Four polarized electrons on a sphere around a monopole

Four polarized electrons move on a continuous sphere of radius R = 3 bohr, pierced evenly by six flux quanta (all Landau levels, no Zeeman term). In units of R and ħ²/mR², and with kinetic momenta π, H = Σ½πᵢ² + ΣV over six pairs, with V = 3/r along the chord r. E is the lowest level with L = 0.

Bounds are rounded outwards (lower ones down, upper ones up). Gaps come from the printed numbers.

Shells l = 3, 4, 5, 6, … have energies 1.5, 5.5, 10.5, 16.5, … This symmetry first occurs in the configuration (3)⁴, and has 1, 1, 3, 2, 3, 1, 1, … multiplets at kinetic energies 6, 10, 14, 18, 19, 21, 22, … So r ≤ 2 gives E ≥ 6 + 6 × 1.5 = 15.

In Legendre polynomials 1/r = ΣPₖ and r = 4/3 − (4/5)P₁ − (4/21)P₂ − (4/45)P₃ − (4/77)P₄ − … By exchange symmetry and angular momentum J, that state and the first of some other symmetries have these numbers of pairs.
pair | J | ⟨1/r⟩ = ⟨P₀⟩ + ⟨P₁⟩ + … | ⟨r⟩ | L = 0 | L = 2 | L = 3 | L = 4
(3)², antisymmetric | 1 | 1 − 11/16 + 5/16 − 1/12 + 1/132 + … = 315/572 | 119/65 | 3/7 | 12/7 | 9/14 | 17/14
(3)², antisymmetric | 3 | 1 − 3/8 − 5/72 + 1/12 − 1/132 + … = 1615/2574 | 1.6397 | 4 | 5/3 | 3 | 5/3
(3)², antisymmetric | 5 | 1 + 3/16 − 25/144 − 1/12 − 17/1452 + … ≈ 0.91833 | 1.2244 | 11/7 | 55/21 | 33/14 | 131/42
For L = 0, first order is 6 + 3 × (0.2360 + 2.5097 + 1.4431), so E ≤ 18.567. Bazley's V ≥ Π(ΠV⁻¹Π)⁻¹Π, with Π projecting on this configuration, puts 1/⟨r⟩ for ⟨1/r⟩, giving 6 + 3 × (0.2341 + 2.4395 + 1.2834) ≈ 17.871, but the untouched levels start at 10, so only that much is proved.

Projecting V + c on all products under a kinetic cut leaves the others above cut − 6c. For example 1/(V + 2.2) ≈ 0.216 − 0.0784P₁ − 0.0379P₂ − 0.0220P₃ − … Against Rayleigh–Ritz there, relative to the Coulomb shift 12.4:
cut | multiplets | c | lower | upper | gap | time
14 | 2 | 0 | 14.000 | 18.442 | 36% | 40 ms
19 | 7 | 0.1 | 18.304 | 18.378 | 0.60% | 0.13 s
24 | 15 | 0.9 | 18.336 | 18.368 | 0.26% | 0.36 s
32 | 31 | 2.2 | 18.351 | 18.362 | 0.089% | 1.9 s
At the last cut c = 0 would give 18.347. Altogether 18.351 ≤ E ≤ 18.362. In the trial state's main configurations, the projected (and trial) state has weight 0.972 (0.970) in (3)⁴, 0.021 (0.022) in (3)³(4) and 0.006 (0.007) in (3)²(4)², and its pairs average P₁ ≈ −0.258 (−0.259), P₂ ≈ −0.113 (−0.114) and P₃ ≈ 0.053 (0.053).

The same method encloses those other symmetries' lowest levels.
symmetry | first in | first order | lowest level | against E
L = 2 | (3)⁴ | 6 + 3 × (0.9441 + 1.0457 + 2.4052) ≈ 19.185 | [18.925, 18.959] | 0.563 to 0.608 above
L = 3 | (3)⁴ | 6 + 3 × (0.3540 + 1.8823 + 2.1646) ≈ 19.203 | [18.861, 18.888] | 0.499 to 0.537 above
L = 4 | (3)⁴ | 6 + 3 × (0.6687 + 1.0457 + 2.8643) ≈ 19.736 | [19.282, 19.316] | 0.920 to 0.965 above